Spin conditions in density-matrix bounds: NaP, (6e, 8o)

The bond length is set to 2.67 Å. H is the Coulomb Hamiltonian of 6 electrons in the 8 natural orbitals of a CASSCF/def2-SVP solution, averaged equally over ³A₂ and ¹A₂, with 10 inner orbitals (6 a₁, 2 b₁, 2 b₂) kept full. This finite model is defined by its integrals in double precision, and its lower bounds say nothing about the continuum.

Orbitals (C2v labels; main atomic weights; outer means beyond the valence shells):
1 (a₁): σ; P 3s 48%, P 3p 34%
2 (a₁): σ on P; P 3p 50%, P 3s 43%
3 (b₁), 4 (b₂): P 3pπ
5 (a₁): outer σ
6 (a₁): outer P dδ
7 (b₁), 8 (b₂): outer P dπ

The determinant Φ with occupations |22110000⟩ and unpaired spins up lies at −502.3908 hartree. E is H's lowest triplet eigenvalue, in millihartree (mEh) from there, and −E will be called the correlation energy. How much does each way of imposing the spin tighten the lower bound, and can the bounds order the triplet and the singlet of this H?

Energy bounds are rounded outwards (lower ones down, upper ones up). The gaps and percentages that follow come from the printed numbers.

⟨H⟩ is linear in the one- and two-electron density matrices (the moments), so its minimum under conditions that every state obeys is a lower bound, here certified in interval arithmetic. The minimizing moments are called the optimum. With annihilators a, occupations n = a†a and their total N, ⟨B†B⟩ ≥ 0 for any linear combination B of monomials aa (D), a†a† (Q) or a†a (G). For aaa (T1) or a†aa (T2), the three-electron terms cancel in ⟨B†B + BB†⟩ ≥ 0. T2′ is ⟨B†B + CC†⟩ ≥ 0, where C is of type a†aa and B adds single annihilators to it.

Full CI (384 ³A₂ functions) gives a state Ψ with the leading weights |22110000⟩ 0.962, |20112000⟩ 0.0044, |12110100⟩ 0.0037, |21110100⟩ 0.0029, |12111000⟩ 0.0028, |21011010⟩ 0.0022 and occupations 1.981, 1.962, 1.000, 1.000, 0.020, 0.010, 0.014, 0.014. Ψ proves E ≤ −50.670 and is numerically exact, so a lower bound's gap to that is its own slack. The lowest singlet (¹A₂, led by |22110000⟩ 0.957, |12110100⟩ 0.0082) is at most −15.808, the lowest quintet (⁵A₂, led by |21111000⟩ 0.724, |12111000⟩ 0.248) is at most 360.5 and the lowest septet (⁷B₁, led by |11111001⟩ 0.994, |11110101⟩ 0.0036) is at most 1045.5.

With only ⟨X(N − 6)⟩ = 0, for X = 1 or a†a, every spin is admitted. ⟨X(S_z − 1)⟩ = 0 admits every S ≥ 1. ⟨S²⟩ = 2 on spin-averaged moments admits mixtures, such as 2/3 singlet and 1/3 quintet (2/3×0 + 1/3×6 = 2). Those trial states give 2/3×(−15.808) + 1/3×360.5 ≈ 109.6, which is above E, so this mixture does no harm. One can also fix ⟨S²⟩ together with any S_z of the triplet. In the top component, S_z = 1, which is Ψ's and has 4 ↑ and 2 ↓ electrons, ⟨S₋S₊⟩ = 2 − 1×2 = 0, so ⟨XS₊⟩ = 0 as well.

Lower bounds on E, with gaps over the correlation energy (– was not run):
imposed | moments | DQG | DQG+T1 | DQG+T1+T2′ | seconds | ⟨S²⟩ at DQG
no spin | 352 | −82.2 (62%) | −73.8 (46%) | −52.019 (2.7%) | 0.2/0.4/2.5 | 1.93
S², averaged | 352 | −81.1 (60%) | −69.15 (36%) | −51.771 (2.2%) | 0.2/0.4/2.7 | 2.00
S_z = 1 alone | 876 | −61.49 (21%) | −55.17 (8.9%) | – | 0.9/1.9 | 2.02
S², S_z = 0 | 876 | −77.8 (54%) | −66.24 (31%) | – | 0.9/1.5 | 2.00
S², S_z = 1, S₊ | 876 | −60.72 (20%) | −55.08 (8.7%) | −50.816 (0.29%) | 0.9/1.7/13 | 2.00

The top component closes 67% of the averaged DQG gap.

With S_z = 1 alone, the DQG optimum breaks ⟨XS₊⟩ = 0 for X = a†₄↓a₄↑.
term of XS₊ | Ψ | that optimum
a†₁↑a†₄↓a₄↑a₁↓ | −0.001 | −0.001
a†₂↑a†₄↓a₄↑a₂↓ | 0.000 | 0.000
a†₃↑a†₄↓a₄↑a₃↓ | −0.002 | 0.001
n₄↓ − n₄↑n₄↓ | 0.004 | 0.012
a†₄↓a†₅↑a₅↓a₄↑ | −0.001 | −0.001
a†₄↓a†₆↑a₆↓a₄↑ | 0.000 | −0.001
a†₄↓a†₇↑a₇↓a₄↑ | 0.000 | 0.000
a†₄↓a†₈↑a₈↓a₄↑ | 0.000 | 0.000
sum | 0.000 | 0.010

Even in the top component, the DQG optimum violates T1, for example on orbitals 3, 4 [P 3pπ] and 6 [outer P dδ]. For B = a₆↑a₄↑a₃↑ (braces are anticommutators), {B†, B} = n₃↑n₄↑n₆↑ + (1−n₃↑)(1−n₄↑)(1−n₆↑) = 1 − n₃↑ − n₄↑ − n₆↑ + n₃↑n₄↑ + n₃↑n₆↑ + n₄↑n₆↑ has the mean 0.001 in Ψ, but −0.003 in that optimum. Alone, this inequality gives E ≥ −60.56, closing 1.6% of the gap.

There too, the DQG optimum violates T2, for example on orbitals 3, 4 [P 3pπ] and 6 [outer P dδ]. Take B₁ = a†₄↓a₆↑a₃↑ and B₂ = a†₃↓a₆↑a₄↑.
rounded mean of | Ψ | DQG
{B₁†, B₁} = n₃↑(1−n₄↓)n₆↑ + (1−n₃↑)n₄↓(1−n₆↑) = n₄↓ − n₃↑n₄↓ + n₃↑n₆↑ − n₄↓n₆↑ | 0.0018 | 0.0000
{B₂†, B₂} = (1−n₃↓)n₄↑n₆↑ + n₃↓(1−n₄↑)(1−n₆↑) | 0.0018 | 0.0000
{B₁†, B₂} = −[n₆↑ + (1−n₆↑)]a†₃↑a†₃↓a₄↓a₄↑ = −a†₃↑a†₃↓a₄↓a₄↑ | 0.0000 | 0.0035
In the last column B₁ has a mean square of about zero, which by Cauchy–Schwarz leaves no room for such a cross term. For B = B₁ − B₂, ⟨B†B + BB†⟩ = 0.0000 + 0.0000 − 2×0.0035 = −0.0070, against 0.0036 in Ψ. Alone, this 2×2 block gives E ≥ −60.61, closing 1.1% of the gap.

With averaged moments, the DQG optimum violates T1, for example on orbitals 3 [P 3pπ] and 6 [outer P dδ]. For B = a₆↑a₃↓a₃↑, {B†, B} = n₃↑n₃↓n₆↑ + (1−n₃↑)(1−n₃↓)(1−n₆↑) = 1 − n₃↑ − n₃↓ − n₆↑ + n₃↑n₃↓ + n₃↑n₆↑ + n₃↓n₆↑ has the mean 0.004 in the averaged Ψ, but −0.004 in that optimum.

The singlet is bounded with averaged moments and ⟨S²⟩ = 0. With the top component's bounds and the two trial energies, that encloses its height above the triplet.
conditions | singlet ≥ | at least | at most
DQG | −39.2 | −39.2 − (−50.670) = 11.470 | −15.808 − (−60.72) = 44.912
DQG+T1 | −31.75 | −31.75 − (−50.670) = 18.920 | −15.808 − (−55.08) = 39.272
DQG+T1+T2′ | −16.602 | −16.602 − (−50.670) = 34.068 | −15.808 − (−50.816) = 35.008
DQG proves that the triplet is the lower of the two in these orbitals, and the last rung pins the splitting to a width of 0.940, or 2.7% of the trial energies' difference.